Ground-state conditions on ⟨ZZ⟩ for the transverse-field Ising antiferromagnet on the anisotropic kagome lattice, J = (1, 0.8), h = 2

Spins 1/2 with Pauli matrices X, Y, Z sit on the infinite anisotropic kagome lattice. Its 2D cell has three sites (A, B1, B2), and B1(0,1) is B1 shifted by (0,1) cells. Each cell's six bonds form two symmetry classes:
class 1, J₁ = 1: A–B1, A–B1(0,1), A–B2, A–B2(−1,1) (making a connected net)
class 2, J₂ = 0.8: B1–B2, B1–B2(−1,0) (making chains)
H = Σ J ZᵢZⱼ − h Σ Xᵢ counts each bond once, with h = 2. Bound z₁, the mean of ⟨ZZ⟩ over the class-1 bonds, from both sides, for every periodic state that has the least energy per site, e.

Bounds and ranges are rounded outwards (lower ends down, upper ends up). Widths and percentages come from the printed numbers.

Let z₁, z₂ be the means of ⟨ZZ⟩ over each class and x(A), x(B) those of ⟨X⟩ over each letter's sites. Then e = (4/3)z₁ + (8/15)z₂ − (2/3)x(A) − (4/3)x(B). A ground state is stationary, ⟨[H, O]⟩ = 0 for any local O. It is also stable, ⟨P†[H, P]⟩ ≥ 0, as no local operator P can lower its energy (Bratteli–Kishimoto–Robinson). Both conditions are linear in the state, so they survive averaging over symmetries.

Call A site 0 and its neighbours B1, B2, B1(0,1), B2(−1,1) sites 1 to 4. Then
  [H, Z₀]/2i = 2Y₀
  [H, Y₀]/2i = −2Z₀ − X₀Z₁ − X₀Z₂ − X₀Z₃ − X₀Z₄
For P = aZ₀ + ibY₀, stability reads a²(2x(A)) + 2ab(2) + b²(2x(A) − 4z₁) ≥ 0 for all real a and b. So x(A) > 0 and, since |⟨ZZ⟩| ≤ 1, the determinant gives 2x(A)² + 4x(A) ≥ 2. That alone proves x(A) ≥ 0.414.
Stationarity of Y₀Z₁, with equivalent strings merged, is
  −x(A) + 2⟨Y₀Y₁⟩ − 2z₁ − ⟨X₀Z₁Z₂⟩ − ⟨X₀Z₁Z₃⟩ − ⟨X₀Z₁Z₄⟩ = 0.

Any state bounds e from above. These repeat a unit along the given cell vectors, perhaps with commuting or disjoint gates on top, so that interval arithmetic can evaluate them on the infinite lattice.
optimized unit | repeated by | e ≤
three unentangled spins | (1,0) (0,1) | −2.0032
three spins with 6 commuting gates exp(−iθSᶻSᶻ), one a bond, in local axes | (1,0) (0,1) | −2.1678
one 12-site cluster | (2,0) (0,2) | −2.1334
one 12-site cluster joined by two 4-site gates | (2,0) (0,2) | −2.1763

The matrix ⟨P†Q⟩ over any list of operators is positive semidefinite in every state. A ground state averaged over symmetries keeps its energy, so entries can be equated under translations and 4 point operations, and many vanish or coincide by spin symmetries and time reversal. Optimizing over the remaining entries, or moments, is a semidefinite program, whose dual certificate is verified in interval arithmetic. Lists are centred on A and B1, with 1 included, and reach is the sum of an operator's sites' distances from the centre, in bonds. This positivity uses X, Y, Z to reach 2 (39+39); H's own bond strings to reach 3 (14+14); other Pauli strings on bonds to reach 2 (48+48); products of spins two steps apart to reach 2 (108+108). Stability uses X, Y, Z to reach 2 (39+39); bond strings to reach 1 (36+36). The equations come from those short products O of two listed operators whose commutator needs no new moment. Each row minimizes and maximizes z₁, and also e where no trial energy is assumed.
row | constraints | moments | equations | z₁ | width, of the possible 2 | e | seconds for z₁
1 | positivity, and e at most the unentangled state's | 1115 | 0 | −0.520 to 0.036 | 28% | ≥ −2.1819 | 3
2 | positivity, and e at most the best trial state's | 1115 | 0 | −0.248 to −0.156 | 4.6% | ≥ −2.1819 | 3
3 | positivity and stationarity, with no trial state | 1115 | 38 | −0.608 to 0.766 | 69% | −2.1818 to 2.4317 | 2
4 | row 3, and stability for P on one site | 1115 | 38 | −0.310 to −0.125 | 9.3% | −2.1818 to −2.0128 | 3
5 | row 3, and stability for sums of one-site operators | 1187 | 61 | −0.231 to −0.177 | 2.7% | −2.1810 to −2.1328 | 5
6 | row 5, with bond strings in those sums | 1409 | 145 | −0.205 to −0.188 | 0.85% | −2.1809 to −2.1756 | 9
7 | row 6 without stationarity | 1409 | 0 | −0.217 to −0.182 | 1.8% | −2.1819 to −2.1744 | 7
8 | row 6, and e at most the best trial state's | 1409 | 145 | −0.205 to −0.188 | 0.85% | ≥ −2.1809 | 8
9 | row 8 with longer lists | 3540 | 277 | −0.200 to −0.191 | 0.45% | ≥ −2.1802 | 73

Row 9 takes X, Y, Z to reach 3 (81+81); H's own bond strings to reach 4 (18+18); three-spin products to reach 2 (162+162) for positivity and bond strings to reach 2 (54+54) for stability. The trial energy alone (row 2) leaves a window of 0.092, stability and stationarity alone (row 6) leave 0.017, and together (row 8) they leave 0.017. With no wavefunction at all, the conditions prove e ≤ −2.1756, which beats the unentangled state but not the best one.

The rows' certificates aren't printed. Row 9 gives the best lower bound on e, and a trial state the best upper one. So −2.1802 ≤ e ≤ −2.1763, which is 0.1731 to 0.1770 below the unentangled state's −2.0032. Diagonalizing 12 sites with periods (2,−2) (1,1) gives an uncertified −2.1831, which the lower bound rules out for the infinite lattice.
The result is −0.200 ≤ z₁ ≤ −0.191, from row 9. The unentangled state has −0.091, which is ruled out, and the best trial state has −0.189, which is ruled out. Row 8 also bounds other symmetry-averaged means:
mean | proved range
z₂ | −0.134 to −0.108
x(A) | 0.902 to 0.918
x(B) | 0.930 to 0.938
ZZ on A–B1(1,0) (2 steps apart) | 0.001 to 0.064
ZZ on A–A(0,1) (2 steps apart) | 0.025 to 0.096
ZZ on A–A(1,0) (3 steps apart) | −0.100 to 0.074

At other fields, row 6 needs no trial state to give:
h | z₁ | e | width of e's range, relative to its lower end
0.5 | −0.728 to −0.163 | −0.9607 to −0.7739 | 19%
1 | −0.472 to −0.245 | −1.3063 to −1.2477 | 4.5%
1.5 | −0.282 to −0.223 | −1.7279 to −1.7112 | 0.97%
2.5 | −0.167 to −0.160 | −2.6499 to −2.6477 | 0.083%
3 | −0.142 to −0.138 | −3.1280 to −3.1269 | 0.035%
4 | −0.110 to −0.108 | −4.0991 to −4.0987 | 0.0098%